Completing the square for a Hulthén potential with exponential terms

(a) A particle in three dimensions has H = −∇² + V with V = −16/(e^r − 1) + 16e^(−r) − 6e^(−2r) (ħ²/2m = 1). E₀ is its lowest energy. Bound E₀ from below by factorizing H, and from above by a trial state.
(b) As in (a), with V = −16/(e^r − 1) + 16e^(−r) − 10e^(−2r).
(c) As in (a), with V = −16/(e^r − 1) + 16e^(−r) − 16e^(−2r).

Bounds are rounded outwards (lower ones down, upper ones up). Gaps, and the percentages by which bounds miss, come from the rounded numbers as printed.

(a) The ground state has no node, so work among s states. On u = rψ, with u(0) = 0, H acts as −u″ + Vu. Put z = 1 − e^(−r) ∈ (0, 1), so that z′ = 1 − z and V = −16/z + 26 − 4z − 6z².

For real W(r), integrating ‖u′ + Wu‖² by parts gives H = A†A + U, with A = d/dr + W and U = V + W′ − W² (it is enough to treat u that vanish near r = 0). As A†A ≥ 0, E₀ ≥ inf U, and a number lies under U if the difference can be written with no negative term.

With W = a/z + b, U = −(a² + a)/z² + (−2ab + a − 16)/z + 26 − b² − 4z − 6z², and inf U is largest near a = −0.964 and b = 8.16. For W = 41/5 − 29/(30z),
  W′ = 29/(30z²) − 29/(30z) and W² = 841/(900z²) − 1189/(75z) + 1681/25
  U = 29/(900z²) − 167/(150z) − 1031/25 − 4z − 6z²
  z²(U + 53) = 29/900 − 167z/150 + 294z²/25 − 4z³ − 6z⁴ = (z − 1/20)²[(1 − z)(53/5 + 6z) + 143/200] + 2833/720000 + 89z/3000 ≥ 0
so E₀ ≥ −53.

Upper bound. The mean energy of any trial state is at least E₀. The state u = z e^(−ar) has ⟨zⁿ⁺¹⟩/⟨zⁿ⟩ = (n + 3)/(2a + n + 3), and kinetic energy a(a + 1). So ⟨H⟩ = a(a + 1) − 16(a + 1) + 26 − 12/(2a + 3) − 36/((a + 2)(2a + 3)), which has a minimum near a = 7.44, and a = 15/2 gives E₀ ≤ 255/4 − 136 + 26 − 2/3 − 4/19 = −10745/228 < −47.127.

So −53.000 ≤ E₀ ≤ −47.127, a gap of 12% of the binding energy. Numerically (uncertified) E₀ ≈ −47.1322. On the same scale the lower bound misses it by 12%, and the upper by 0.011%. In the numerical state, ⟨A†A⟩ makes up 1% of E₀ + 53 and ⟨U + 53⟩ the other 99%.

(b) Put z = 1 − e^(−r) ∈ (0, 1), so that z′ = 1 − z and V = −16/z + 22 + 4z − 10z².

With W = a/z + b, U = −(a² + a)/z² + (−2ab + a − 16)/z + 22 − b² + 4z − 10z², and inf U is largest near a = −0.976 and b = 8.28. For W = 83/10 − 29/(30z),
  W′ = 29/(30z²) − 29/(30z) and W² = 841/(900z²) − 2407/(150z) + 6889/100
  U = 29/(900z²) − 23/(25z) − 4689/100 + 4z − 10z²
  z²(U + 484/9) = 29/900 − 23z/25 + 6199z²/900 + 4z³ − 10z⁴ = (1 − z)[10z(z − 1/12)² + (23/3)(z − 1/16)² + 131/57600 + z/900] ≥ 0
so E₀ ≥ −484/9 > −53.778.

Upper bound. The state u = z e^(−ar) has ⟨zⁿ⁺¹⟩/⟨zⁿ⟩ = (n + 3)/(2a + n + 3), and kinetic energy a(a + 1). So ⟨H⟩ = a(a + 1) − 16(a + 1) + 22 + 12/(2a + 3) − 60/((a + 2)(2a + 3)), which has a minimum near a = 7.50, and a = 15/2 gives E₀ ≤ 255/4 − 136 + 22 + 2/3 − 20/57 = −3795/76 < −49.934.

So −53.778 ≤ E₀ ≤ −49.934, a gap of 7.7% of the binding energy. Numerically (uncertified) E₀ ≈ −49.9343. On the same scale the lower bound misses it by 7.7%, and the upper by 0.00060%. In the numerical state, ⟨A†A⟩ makes up 2% of E₀ + 484/9 and ⟨U + 484/9⟩ the other 98%.

(c) Put z = 1 − e^(−r) ∈ (0, 1), so that z′ = 1 − z and V = −16/z + 16 + 16z − 16z².

With W = a/z + b, U = −(a² + a)/z² + (−2ab + a − 16)/z + 16 − b² + 16z − 16z², and inf U is largest near a = −0.994 and b = 8.47. For W = 847/100 − 99/(100z),
  W′ = 99/(100z²) − 99/(100z) and W² = 9801/(10000z²) − 83853/(5000z) + 717409/10000
  U = 99/(10000z²) − 1097/(5000z) − 557409/10000 + 16z − 16z²
  z²(U + 34969/625) = 99/10000 − 1097z/5000 + 419z²/2000 + 16z³ − 16z⁴ = (1 − z)[(z − 1/16)²(2608/1425 + 16z) + (242/1425)(z − 7/55)²] ≥ 0
so E₀ ≥ −34969/625 > −55.951.

Upper bound. The state u = z e^(−ar) has ⟨zⁿ⁺¹⟩/⟨zⁿ⟩ = (n + 3)/(2a + n + 3), and kinetic energy a(a + 1). So ⟨H⟩ = a(a + 1) − 16(a + 1) + 16 + 48/(2a + 3) − 96/((a + 2)(2a + 3)), which has a minimum near a = 7.59, and a = 15/2 gives E₀ ≤ 255/4 − 136 + 16 + 8/3 − 32/57 = −4115/76 < −54.144.

So −55.951 ≤ E₀ ≤ −54.144, a gap of 3.3% of the binding energy. Numerically (uncertified) E₀ ≈ −54.1533. On the same scale the lower bound misses it by 3.3%, and the upper by 0.017%. In the numerical state, ⟨A†A⟩ makes up 1% of E₀ + 34969/625 and ⟨U + 34969/625⟩ the other 99%.